Error bounds on the occupation of 7π in SnSe

SnSe has a bond of 2.35 Å, with z pointing from Sn to Se. Ĥ is the Coulomb Hamiltonian of 10 electrons (46 more are frozen) in 8 orbitals: 10σ² 11σ² 12σ² 6π⁴ of Hartree–Fock (RHF) in def2-TZVP (whose core potential replaces a further 28 electrons, not counted in the labels), and the span of their 3 most occupied MP2 natural virtuals. Its rounded integrals define a finite-basis problem, not the continuum one. Energies are in mEh, with totals counted from E(RHF) = −2613.252 Eh. The Fock levels are 10σ −845, 11σ −541, 12σ −344, 6π −331, 7π 96 and 13σ 284. Percentages are uncertified weights of vectors in excitations i → a of the RHF determinant (only the largest are listed).

ψ is the lowest of 328 ¹A₁ states (in C₂v), and A is the occupation of 7π, the number of electrons in that shell. Operators are projected on these states. Enclose ⟨A⟩ in ψ from the means E, a and standard deviations σ, Δ of Ĥ, A in trial states φ: configuration interaction truncated by excitation rank. A sharp floor under the second level may be used. Bounds are rounded outwards. Widths are taken from the printed bounds; other table entries, intermediate steps and diagnostics use unrounded values.

As an exception, ratios quoted in the text come from the printed numbers. Bounds on sin θ are rounded up, and the worst-case cos θ down.

The one-electron matrix of A has the rounded eigenvalues 0 (×6), 1 (×2). Filling the unrounded ones from either end with 5 pairs gives A₋ = 0 ≤ A ≤ A₊ = 4. The determinant is an eigenstate of A, with Δ = 0, and its σ² = 246² is 32% 6π² → 7π², 30% 12σ 6π → 7π 13σ and 8.0% 11σ² → 7π². The second ¹A₁ level (93% 6π → 7π), rounded down, is β = 129. A verified Cholesky factorization of Ĥ − β plus a rank-one term proves that only ψ lies below it (this step needs the whole matrix, and is not timed below).

Write ψ = φ cos θ + χ sin θ, with χ ⊥ φ. Any admixture of levels above β adds to the spread of φ's energy, so (Temple, Eckart) tan θ ≤ σ/(β − E), which for CISD is 92.56/(129 + 58.3): at worst, sin θ = 0.4431 and cos θ = 0.8964. If B ⪰ 0 has mean b in φ, Cauchy–Schwarz gives ⟨B⟩ ≥ ⟨ψ|B|φ⟩²/b ≥ (b cos θ − Δ sin θ)²/b for a positive bracket (Weinhold). Here a = 0.090 and Δ = 0.3888. For B = A the bracket is 0.090×0.8964 − 0.3888×0.4431 = −0.092, which adds nothing to A₋. For B = 4 − A the bracket is 3.910×0.8964 − 0.3888×0.4431 = 3.333, so ⟨A⟩ ≤ 4 − 3.333²/3.910 ≈ 1.16.

The same steps for each trial state, with the milliseconds taken to find it, give:
φ | dimension | ms | E | σ | a | Δ | sin θ ≤ | lower | upper
RHF | 1 | <0.1 | 0.0 | 246 | 0.000 | 0 | 0.886 | A₋ | 3.14
CISD | 44 | 0.3 | −58.3 | 92.6 | 0.090 | 0.389 | 0.444 | A₋ | 1.16
CISDT | 127 | 0.7 | −60.2 | 69.9 | 0.099 | 0.412 | 0.347 | A₋ | 0.84
CISDTQ | 251 | 2 | −63.2 | 26.2 | 0.113 | 0.443 | 0.135 | 0.02 | 0.31
CISDTQ5 | 309 | 4 | −63.5 | 6.24 | 0.115 | 0.450 | 0.0325 | 0.087 | 0.149

The width at CISDTQ5 is 53% of 0.116, the distance from RHF's 0 to the uncertified true 0.116.

Diagonalization (uncertified) gives E₀ = −63.53 and ⟨A⟩ = 0.1155, and locates the slack. For some of the trial states, the table compares the bound on sin θ that an exact E₀ would allow with the true value, and then shows what the error χ is made of and how much it changes ⟨A⟩:
φ | E − E₀ | Eckart's √((E − E₀)/(β − E₀)) | true sin θ | χ | cosine of χ and (A − a)φ | linear term, sin 2θ ⟨χ, Aφ⟩ | ⟨A⟩ − a
CISD | 5.2 | 0.17 | 0.064 | 53% quadruples | 0.31 | 0.015 | 0.025
CISDT | 3.3 | 0.14 | 0.052 | 81% quadruples | 0.23 | 0.0097 | 0.017
CISDTQ | 0.33 | 0.042 | 0.014 | 85% 5-fold excitations | 0.17 | 0.0021 | 0.0027
CISDTQ5 | 0.018 | 0.0097 | 0.0030 | 96% 6-fold excitations | 0.036 | 9.8×10⁻⁵ | 0.00013

At CISDT, the bound on sin θ is 6.7 times the truth: it allows for an error only 193 above E₀, while the root-mean-square excitation is 1350. For CISDT, (A − a)φ is 88% doubles and χ mainly quadruples, and taking the two as parallel overstates the linear term 4.3-fold.

With CISDTQ5's sin θ ≤ 0.0325, other observables are bounded too:
observable | range | RHF | a | Δ | lower | upper
quadrupole moment Θ_zz, ½Σq(3z² − r²) over all charges q, about the centre of nuclear charge (in ea₀²) | [−32.4, 36.6] | −2.3 | −1.5 | 9.87 | −2.2 | −0.8
kinetic energy, ½Σp² over the 10 active electrons (in Eh) | [11.9, 26.2] | 17.36 | 17.34 | 2.04 | 17.20 | 17.49

Varying Sn–Se, with new orbitals, CISDTQ5 gives:
Sn–Se | β − E | σ | sin θ ≤ | range | a | Δ | lower | upper
2.00 Å | 258 | 5.70 | 0.0221 | [0, 4] | 0.083 | 0.389 | 0.066 | 0.103
2.35 Å | 193 | 6.24 | 0.0325 | [0, 4] | 0.115 | 0.450 | 0.087 | 0.149
2.70 Å | 141 | 6.26 | 0.0444 | [0, 4] | 0.158 | 0.512 | 0.116 | 0.212
3.20 Å | 119 | 6.03 | 0.0509 | [0, 4] | 0.18 | 0.497 | 0.13 | 0.25
3.80 Å | 99 | 3.42 | 0.0347 | [0, 4] | 0.120 | 0.372 | 0.095 | 0.151